Choosing moments to bound the energy of a 10-site piece of the triangular lattice in the Hubbard model

The sites, with one orbital each, lie on a triangular grid:

 1   2
   3   4   5   6
         7       8
           9  10

The 13 nearest-neighbour bonds are 1–2–3–4–5–6, 9–10, 1–3, 2–4, 4–7, 5–7, 6–8, 7–9 and 8–10. The Hamiltonian is H = −t Σ hᵢⱼ + U Σ nᵢ↑nᵢ↓, where hᵢⱼ = Σσ (c†ᵢσ cⱼσ + h.c.) hops along a bond. Here t = 1 and U = 4, so energies are in units of t.

E₀ is the lowest energy of this finite lattice model with eight electrons. Which of 11 families of constraints raise a lower bound on it most?

Bounds are rounded outwards (lower ones down, upper ones up), and in the table of candidates, shares between 1.5% and 2% are rounded down. Unless stated otherwise, gaps and percentages come from the printed numbers.

The one-electron levels are −2.928, −2, −1.277, −1, 0.277, 1 (three times), 1.928 and 2, so eight free electrons close a shell below a gap of 1.277, at a total of −14.41. With the interaction, the best determinant found, which breaks spin symmetry with |n↑ − n↓| up to 0.73, gives E₀ ≤ −8.2817, and a Lanczos vector of spin 0 over 44,100 determinants gives E₀ ≤ −9.7467. Their difference, 1.4650, serves as the correlation energy.

A ground state makes the matrix ⟨A†B⟩ positive semidefinite for A, B in any list of operators, and has ⟨A†(Σnᵢ − 8)⟩ = 0, so the least ⟨H⟩ under these conditions is a lower bound. The first list has 1, cᵢσ, nᵢ, nᵢ↑nᵢ↓, cᵢ↑cᵢ↓, the spins Sᵢ and their adjoints. Averaging over spin rotations and the four permutations of the sites that preserve H leaves 162 unknown moments, and the bound is −14.4110, which up to rounding is no better than dropping the interaction. No state has the optimal moments found. They make site 6 empty, single and double with probabilities p₀ = 0.029, p₁ = 0.971 and p₂ = 0.000, for which Cauchy–Schwarz limits √(⟨h₅₆⟩² + ⟨h₆₈⟩²) to √(8p₁)(√p₀ + √p₂) = 0.47, yet they have √(1.119² + 1.449²) = 1.83.

At site 2 the equations of motion are
  [c₂↑, H] = −c₁↑ − c₃↑ − c₄↑ + 4n₂↓c₂↑,
  [n₂↓c₂↑, H] = 4n₂↓c₂↑ − (n₂↓c₁↑ − S⁻₂c₁↓ + c†₁↓c₂↑c₂↓) − (n₂↓c₃↑ − S⁻₂c₃↓ + c†₃↓c₂↑c₂↓) − (n₂↓c₄↑ − S⁻₂c₄↓ + c†₄↓c₂↑c₂↓).
They suggest some of these 11 candidates, each taken together with adjoints, spin-rotated images and i ↔ j:
- Hubbard operators: nᵢ↓cᵢ↑ on the 10 sites
- bond hops: c†ᵢσ cⱼσ′ on the 13 bonds
- bond pairs: cᵢσ cⱼσ′ on the 13 bonds
- spin-dressed electrons: Sᶻᵢcⱼ↑ + S⁻ᵢcⱼ↓ on the 13 bonds
- charge-dressed electrons: nᵢcⱼ↑ on the 13 bonds
- pair-dressed holes: c†ⱼ↓cᵢ↑cᵢ↓ on the 13 bonds
- assisted hops: Σσ (nᵢ,−σ − ½)c†ᵢσ cⱼσ on the 13 bonds
- spin-dressed Hubbard operators: Sᶻᵢ(nⱼ↓ − ½)cⱼ↑ + S⁻ᵢ(nⱼ↑ − ½)cⱼ↓ on the 13 bonds
- distant spin dressings: Sᶻᵢcₖ↑ + S⁻ᵢcₖ↓ on the 13 pairs i, k two bonds apart
- three-site operators: the spin-½ parts of c†cc, one factor per site, on the 17 connected triples
- two-site density matrices: ρ ⪰ 0 on the 13 bonds

Each round tries every candidate left. The table gives the share of the remaining gap that it closes, and the best is kept. A row ends when its family is kept, and too large means over 3500 moments. Nothing tried in round 6 reaches 2%, so we stop there. Figures for sets whose bounds aren't printed use unrounded values.

candidate | round 1 | round 2 | round 3 | round 4 | round 5 | round 6
Hubbard operators | 83%
bond hops | 73% | 8% | 4% | 7% | 2%
bond pairs | 33% | 0% | 0% | 1.7% | 1.7% | too large
spin-dressed electrons | 0% | 61%
charge-dressed electrons | 37% | 22% | 17% | 39%
pair-dressed holes | 50% | 6% | 7% | 21% | too large | too large
assisted hops | 44% | 3% | 2% | 7% | too large | too large
spin-dressed Hubbard operators | 0% | 16% | 24% | too large | too large | too large
distant spin dressings | 0% | 36% | 30% | too large | too large | too large
three-site operators | 1% | 16% | 32%
two-site density matrices | 37% | 11% | 2% | 6% | 1% | 1%

round | added | moments | largest block | seconds for the kept set | E₀ ≥ | gap/correlation energy
1 | Hubbard operators | 224 | 12 | 0.09 | −10.5462 | 55%
2 | spin-dressed electrons | 489 | 25 | 0.3 | −10.0610 | 21%
3 | three-site operators | 2703 | 70 | 12 | −9.9590 | 14%
4 | charge-dressed electrons | 3418 | 83 | 23 | −9.8771 | 8.9%
5 | bond hops | 3484 | 83 | 17 | −9.8743 | 8.7%

The spin-dressed electrons work together with the Hubbard operators: they raise the bound by under 0.001 in round 1, but by 0.4852 in round 2. Once the Hubbard operators are in, the gain from bond hops falls from 3.425 to 0.062. Leaving one family out of the final set multiplies its gap by 2.8 (Hubbard operators), 2.8 (spin-dressed electrons), 1.99 (three-site operators), 1.55 (charge-dressed electrons) and 1.02 (bond hops).

Here are some uncertified moments of the optima found, beside the symmetry-averaged trial state's. Spin correlations are left out where the energy needn't fix them yet.

moment | round 1 | round 2 | round 5 | trial state
⟨n₁⟩ | 0.779 | 0.692 | 0.673 | 0.652
⟨n₂⟩ | 0.681 | 0.641 | 0.647 | 0.645
⟨n₄⟩ | 0.770 | 0.745 | 0.738 | 0.731
⟨n₅⟩ | 0.822 | 0.816 | 0.810 | 0.803
⟨n₆⟩ | 0.858 | 0.917 | 0.921 | 0.936
⟨n₁↑n₁↓⟩ | 0.036 | 0.039 | 0.041 | 0.040
⟨n₂↑n₂↓⟩ | 0.049 | 0.045 | 0.048 | 0.048
⟨n₄↑n₄↓⟩ | 0.050 | 0.064 | 0.067 | 0.070
⟨n₅↑n₅↓⟩ | 0.063 | 0.070 | 0.075 | 0.081
⟨n₆↑n₆↓⟩ | 0.049 | 0.077 | 0.084 | 0.093
⟨h₁₂⟩ | 1.023 | 1.052 | 1.058 | 1.094
⟨h₂₃⟩ | 1.158 | 1.191 | 1.196 | 1.197
⟨h₂₄⟩ | 0.732 | 0.667 | 0.647 | 0.611
⟨h₄₅⟩ | 0.895 | 0.972 | 0.996 | 1.035
⟨h₅₆⟩ | 0.967 | 0.939 | 0.920 | 0.892
⟨S₁·S₂⟩ | – | −0.169 | −0.165 | −0.172
⟨S₂·S₃⟩ | – | −0.200 | −0.207 | −0.205
⟨S₂·S₄⟩ | – | −0.075 | −0.060 | −0.052
⟨S₄·S₅⟩ | – | −0.177 | −0.172 | −0.176

The mean occupations per one-electron orbital, each rounded on its own, are:

level | round 1 | round 2 | round 5 | trial state
−2.928 | 1.949 | 1.918 | 1.913 | 1.914
−2.000 | 1.881 | 1.878 | 1.872 | 1.865
−1.277 | 1.712 | 1.752 | 1.772 | 1.797
−1.000 | 1.535 | 1.689 | 1.718 | 1.764
0.277 | 0.518 | 0.305 | 0.252 | 0.171
1.000 | 0.134 | 0.104 | 0.098 | 0.104
1.928 | 0.003 | 0.037 | 0.049 | 0.054
2.000 | 0.000 | 0.107 | 0.129 | 0.122

With the multipliers checked in interval arithmetic, the families kept give −9.8743 ≤ E₀ ≤ −9.7467. For other values of U, here is the bracket with the first list and Hubbard operators, and the share of it that one more family closes. Families that would need 1800 moments or more in the original model are left out.

U | −8 | −2 | 1 | 2 | 8 | 16
E₀ ≤ | −36.106 | −18.270 | −12.883 | −11.610 | −7.809 | −6.418
E₀ ≥ | −37.040 | −18.538 | −12.966 | −11.912 | −9.122 | −7.964
bond hops | 1% | 2% | 3% | 10% | 4% | 3%
bond pairs | 0% | 0% | 0% | 0% | 0.2% | 0.1%
spin-dressed electrons | 13% | 34% | 60% | 63% | 57% | 56%
charge-dressed electrons | 29% | 34% | 33% | 30% | 22% | 28%
pair-dressed holes | 16% | 18% | 14% | 11% | 3% | 2%
assisted hops | 4% | 1% | 1% | 2% | 18% | 35%
spin-dressed Hubbard operators | 10% | 19% | 18% | 17% | 20% | 28%
distant spin dressings | 5% | 24% | 37% | 39% | 35% | 33%
two-site density matrices | 4% | 3% | 1% | 3% | 24% | 37%